Heat-bath dynamics of a solid-on-solid interface between two walls

Each site of an infinite chain has a height from 0 to 2. A configuration's weight has a factor 1/3 for each step of size 1 and 1/9 for each step of size 2. At rate 1 each site is redrawn given all the others. Bound the generator's gap Δ in equilibrium.

All bounds are rounded outwards (lower ones down, upper ones up). The percentage width comes from the printed bounds, as does the percentage after “at least”, which is rounded down.

Minus the generator is H = Σhᵢ, with projectors hᵢ = 1 − (conditional average over site i). In each context, with a dot for that site, the odds of 0:1:2 are
81:9:1 in 0·0
9:9:1 in 0·1 1·0
1:1:1 in 0·2 2·0
1:9:1 in 1·1
1:9:9 in 1·2 2·1
1:9:81 in 2·2

Path coupling gives Δ ≥ κ if a one-site difference between two copies always heals faster, by κ, than it spreads. The difference heals at rate 1, and spreads at the total variation by which it shifts a neighbour's law. When the site beyond is 0, 1, 2, that is:
difference | either side | worst total
0/1 | 720/1729, 80/209, 16/57 | 1440/1729
0/2 | 152/273, 8/19, 152/273 | 304/273
1/2 | 16/57, 80/209, 720/1729 | 1440/1729
So κ = 1 − 304/273 = −31/273, which fails.

H² is H plus anticommutators, and only nearby ones can be negative. They obey {hᵢ,hⱼ} ≥ −c(hᵢ + hⱼ), with c the largest canonical correlation below 1 between the two sites, given the rest. The leading cases, one for each nonzero value:
context | joint weights | c²
0··0 | [[81,9,1], [9,9,1], [1,1,1]] | 0.203
0··1 | [[81,81,9], [9,81,9], [1,9,9]] | 0.188
0··2 | [[81,81,81], [9,81,81], [1,9,81]] | 0.190
1··1 | [[9,9,1], [9,81,9], [1,9,9]] | (43681x − 5184)(361x − 64) = 0, x = 64/361
So c ≤ 0.451: H² ≥ (1 − 2c)H gives Δ ≥ 0.098.

The transfer matrix on 0, 1, 2 is [[9,3,1], [3,9,3], [1,3,9]]/9. From (9x − 8)(9x² − 19x + 8) = 0 its top eigenvalue is (19 + √73)/18, with eigenvector (1, 1.257, 1). Unrounded, these give P(00) = 0.182, P(01) = 0.0765, P(02) = 0.0203, P(10) = 0.0765, P(11) = 0.289, P(12) = 0.0765, P(20) = 0.0203, P(21) = 0.0765, P(22) = 0.182, which add up to 1 before rounding.

Upper bounds. A test function Σₓe^(ikx)uₓ gives Δ ≤ f/S, its Dirichlet form over its variance, per site. Below, [w] is 1 where the string w occurs and 0 elsewhere. For u = height at k = 0, f sums probability × rate × |change|² over one direction of each move that contributes: 0(1→0)0 0.0133 × 81/91 × 1; 0(1→0)1 0.0500 × 9/19 × 1; 0(1→0)2 0.0133 × 1/3 × 1; 0(2→0)0 0.00147 × 81/91 × 4; 0(2→0)1 0.00555 × 9/19 × 4; 0(2→0)2 0.0133 × 1/3 × 4; 0(2→1)0 0.00147 × 9/91 × 1; 0(2→1)1 0.00555 × 9/19 × 1; 0(2→1)2 0.0133 × 1/3 × 1; 1(1→0)0 0.0500 × 9/19 × 1; 1(1→0)1 0.189 × 1/11 × 1; 1(1→0)2 0.0500 × 1/19 × 1; 1(2→0)0 0.00555 × 9/19 × 4; 1(2→0)1 0.0209 × 1/11 × 4; 1(2→0)2 0.0500 × 1/19 × 4; 1(2→1)0 0.00555 × 9/19 × 1; 1(2→1)1 0.0209 × 9/11 × 1; 1(2→1)2 0.0500 × 9/19 × 1; 2(1→0)0 0.0133 × 1/3 × 1; 2(1→0)1 0.0500 × 1/19 × 1; 2(1→0)2 0.0133 × 1/91 × 1; 2(2→0)0 0.0133 × 1/3 × 4; 2(2→0)1 0.0500 × 1/19 × 4; 2(2→0)2 0.119 × 1/91 × 4; 2(2→1)0 0.0133 × 1/3 × 1; 2(2→1)1 0.0500 × 9/19 × 1; 2(2→1)2 0.119 × 9/91 × 1. S is the Fourier sum of the covariances at all distances, and both come from unrounded values. The best few distinct bounds from each length of string, with k the best multiple of π/2 or π/3 for each u:
u | mean | covariance at distance 0, 1, … | k | S | f | Δ ≤
height | 1.00 | 0.559, 0.324, 0.188 | 0 | 2.11 | 0.277 | 0.132
[0] | 0.279 | 0.201, 0.105, 0.0560 | 0 | 0.6638 | 0.1144 | 0.173
[1] | 0.441 | 0.247, 0.0936, 0.0355 | 0 | 0.548 | 0.181 | 0.331
[0] − [1] | −0.162 | 0.694, 0.292, 0.127 | 0 | 1.760 | 0.4765 | 0.271
[00] | 0.182 | 0.149, 0.0860, 0.0446 | 0 | 0.519 | 0.123 | 0.237
[11] | 0.289 | 0.205, 0.105, 0.0400 | 0 | 0.545 | 0.242 | 0.445
[000] | 0.119 | 0.105, 0.0637, 0.0367 | 0 | 0.3902 | 0.1216 | 0.312
[111] | 0.189 | 0.153, 0.0877, 0.0450 | 0 | 0.4733 | 0.2667 | 0.564
Optimizing u on 2, 3, 4, 5 sites (6, 18, 54, 162 parameters, 0.1 s) gives Δ ≤ 0.1313, 0.1312, 0.1312, 0.1312 at k = 0.

Lower bounds. Let εₘ be the least nonzero level of m consecutive terms with the worst fixed boundary. Terms more than 1 apart commute, so their products are ≥ 0, and ‖h‖ ≤ 1. Squaring the block and adding its translates, as Knabe did, then gives Δ ≥ (mεₘ − 1)/(m − 1). Gosset and Mozgunov's weights j(m + 1 − j) on the terms give (35/32)(ε₅ − 1/7) at m = 5. A semidefinite program also finds a γ for which H² − γH splits into positive m-term pieces and positive distant products, so Δ ≥ γ.
m | largest matrix | εₘ ≥ | that boundary | Knabe | Gosset–Mozgunov | unknowns in the program | γ | seconds
2 | 9 | 0.5492 | 0…0 | 0.0984 | 0.0984 | 27 | 0.1242 | 0.03
3 | 27 | 0.3710 | 0…0 | 0.0565 | 0.0986 | 324 | 0.1270 | 0.09
4 | 81 | 0.2860 | 0…0 | 0.048 | 0.102 | – | not run | 0.03
5 | 243 | 0.2395 | 0…0 | 0.0493 | 0.105 | – | not run | 0.2

So 0.1270 ≤ Δ ≤ 0.1312, a width of 3.2% of the upper bound. The level ε₅ exceeds Δ by at least 82%.